The dipole moment μ_y of HSiO from energy bounds alone

HSiO lies in the yz plane, with z pointing from Si to O and H on the +y side. It has Si–H = 1.54 Å, Si–O = 1.55 Å and ∠HSiO = 118°. Ĥ is the Coulomb Hamiltonian of 9 electrons (14 more are frozen) in 8 orbitals: 7a′² 8a′² 9a′² 2a″² 10a′¹ of Hartree–Fock (ROHF) in cc-pVDZ, and the 3 virtual combinations closest to the STO-3G space. Its rounded integrals define a finite-basis problem, not the continuum one. Energies are in mEh, with totals counted from E(ROHF) = −364.309 Eh. The spin-averaged Fock levels are 7a′ −652 (47% on Si), 8a′ −517 (61% on O), 9a′ −465 (83% on O), 2a″ −449 (80% on O), 10a′ −188 (72% on Si), 3a″ 172 (80% on Si), 11a′ 424 (59% on Si) and 12a′ 545 (70% on Si). Percentages are uncertified weights of orbitals on atoms and, below, of vectors in excitations i → a of the ROHF determinant (only the largest are listed).

ψ is the lowest of 1204 ²A′ states (in Cs), and A is the dipole moment μ_y, Σqy over all charges q, about the centre of nuclear charge (in D). Operators are projected on these states. Enclose ⟨A⟩ in ψ from the concavity of the lowest energy of Ĥ + λA, using a sharp floor under the second level and these trial states, found anew at each λ in fixed orbitals: configuration interaction truncated by excitation rank. Bounds are rounded outwards. Widths are taken from the printed bounds; other table entries, intermediate steps and diagnostics use unrounded values.

As exceptions, the worked example's bounds on ⟨A⟩, its δ, each λ* and ratios quoted in the text come from the printed numbers. The Ritz bound U is rounded up, and Temple's L down.

Shell by shell, ROHF gives 3.950 (frozen electrons) − 2×2.445 (7a′) − 2×1.138 (8a′) + 2×0.504 (9a′) + 2×0.284 (2a″) + 1.528 (10a′) ≈ −0.11. A's spectrum lies between A₋ = −13.5 and A₊ = 15. With ψ as a trial state, the lowest ²A′ level of Ĥ + λ(A + 0.1) obeys E₀(λ) ≤ E₀(0) + λ(⟨A⟩ + 0.1). So ⟨A⟩ is enclosed by a Ritz bound U ≥ E₀(0) and Temple's L = E − σ²/(β − E) ≤ E₀(±λ), where E and σ are a trial state's mean energy and spread. β is the second level (at λ = 0, 84% 9a′ → 10a′) rounded down, and is proved by an untimed Cholesky factorization after lifting the lowest state. λ is in mEh per D.

CISDTQ (936 functions) has U = −73.07. At λ = 10, L = −74.737 − 25.646²/(65 + 74.737) ≈ −79.45, so ⟨A⟩ ≥ −0.1 + (−79.45 + 73.07)/10 ≈ −0.8. At λ = −10, L = −79.278 − 24.813²/(51 + 79.278) ≈ −84.01, so ⟨A⟩ ≤ −0.1 + (−73.07 + 84.01)/10 ≈ 1.0.
λ | E | σ | β | L | ⟨A⟩
−50 | −194.39 | 25.0 | −61 | −199.07 | ≤ 2.5
−20 | −94.07 | 24.5 | 37 | −98.64 | ≤ 1.2
−10 | −79.28 | 24.8 | 51 | −84.01 | ≤ 1.0
−5 | −75.15 | 25.0 | 56 | −79.92 | ≤ 1.3
−2 | −73.66 | 25.1 | 58 | −78.46 | ≤ 2.6
0 | −73.07 | 25.2 | 60 | −77.86 | –
2 | −72.80 | 25.3 | 61 | −77.59 | ≥ −2.4
5 | −72.97 | 25.4 | 63 | −77.73 | ≥ −1.1
10 | −74.74 | 25.6 | 65 | −79.45 | ≥ −0.8
20 | −83.61 | 26.1 | 65 | −88.21 | ≥ −0.9
50 | −150.01 | 28.4 | 17 | −154.83 | ≥ −1.8

Summed over excited states, the uncertified curvature −E₀″(0) is χ = 2×1.03²/134 (84% 9a′ → 10a′) + 2×1.92²/432 (50% 10a′ → 11a′) + 2×1.86²/597 (46% 8a′ → 11a′) + 2×1.73²/638 (30% 8a′ → 11a′) + … ≈ 0.0786. If the uncertainty δ = U − L(0) = 4.79 and χ stayed constant, ±λ would give a width of 2δ/λ + χλ, which is least, 1.7, at λ* = √(9.58/0.0786) ≈ 11. Of the actual 1.8, rounding aside, about 52% comes from the errors of L, 45% from curvature and the rest from the error of U.

For each trial space, trying round λ in a range set by λ*, the excitation gap and A's spread, and with the width in units of 0.228, the distance from ROHF's −0.114 to the uncertified true 0.114:
trial | dimension | ms each | δ | λ* | best λ tried | lower | upper | width
ROHF | 1 | <0.1 | 1400 | 190 | ±20 | A₋ | A₊ | 120
CIS | 20 | 0.2 | 1300 | 180 | ±50 | A₋ | A₊ | 120
CISD | 148 | 0.7 | 120 | 55 | ±50 | −5 | 8 | 57
CISDT | 504 | 8 | 24 | 25 | ±20 | −1.6 | 2.5 | 18
CISDTQ | 936 | 54 | 4.8 | 11 | ±10 | −0.8 | 1.0 | 7.9
CISDTQ5 | 1154 | 110 | 0.21 | 2.3 | ±2 | −0.07 | 0.31 | 1.7
CISDTQ56 | 1201 | 130 | 0.016 | 0.64 | ±0.5 | 0.06 | 0.17 | 0.48

From CISDTQ to CISDTQ56, δ shrinks 300-fold and the width 16-fold. The ROHF value, −0.114, is first excluded by CISDTQ5, and CISDTQ56 proves that correlation in this space raises ⟨A⟩ by 0.17 to 0.29 D. ⟨A⟩ is positive, as CISDTQ56 is the first to prove; ROHF has it wrong. Of the uncertified shift, 0.228, changes of occupation (chiefly 8a′ −0.031, 9a′ −0.031, 2a″ −0.057, 3a″ +0.063 and 11a′ +0.032) supply 0.022. The other 0.206 is off-diagonal, A_pq times the density matrix, with its largest terms from 9a′–10a′ (2×1.03×0.0752 ≈ 0.15), 7a′–10a′ (2×2.34×0.0304 ≈ 0.14) and 10a′–11a′ (2×2.06×(−0.0316) ≈ −0.13).

Varying ∠HSiO, with new orbitals but λ kept near its best value above, CISDTQ56 gives:
∠HSiO | ROHF value | β − U | δ | λ | lower | upper
118° | −0.11 | 133 | 0.016 | ±0.5 | 0.06 | 0.17
140° | 0.37 | 167 | 0.013 | ±0.5 | 0.436 | 0.517
160° | 0.96 | 184 | 0.014 | ±1 | 0.893 | 0.968

So ⟨A⟩ rises at each step from 118° to 160°.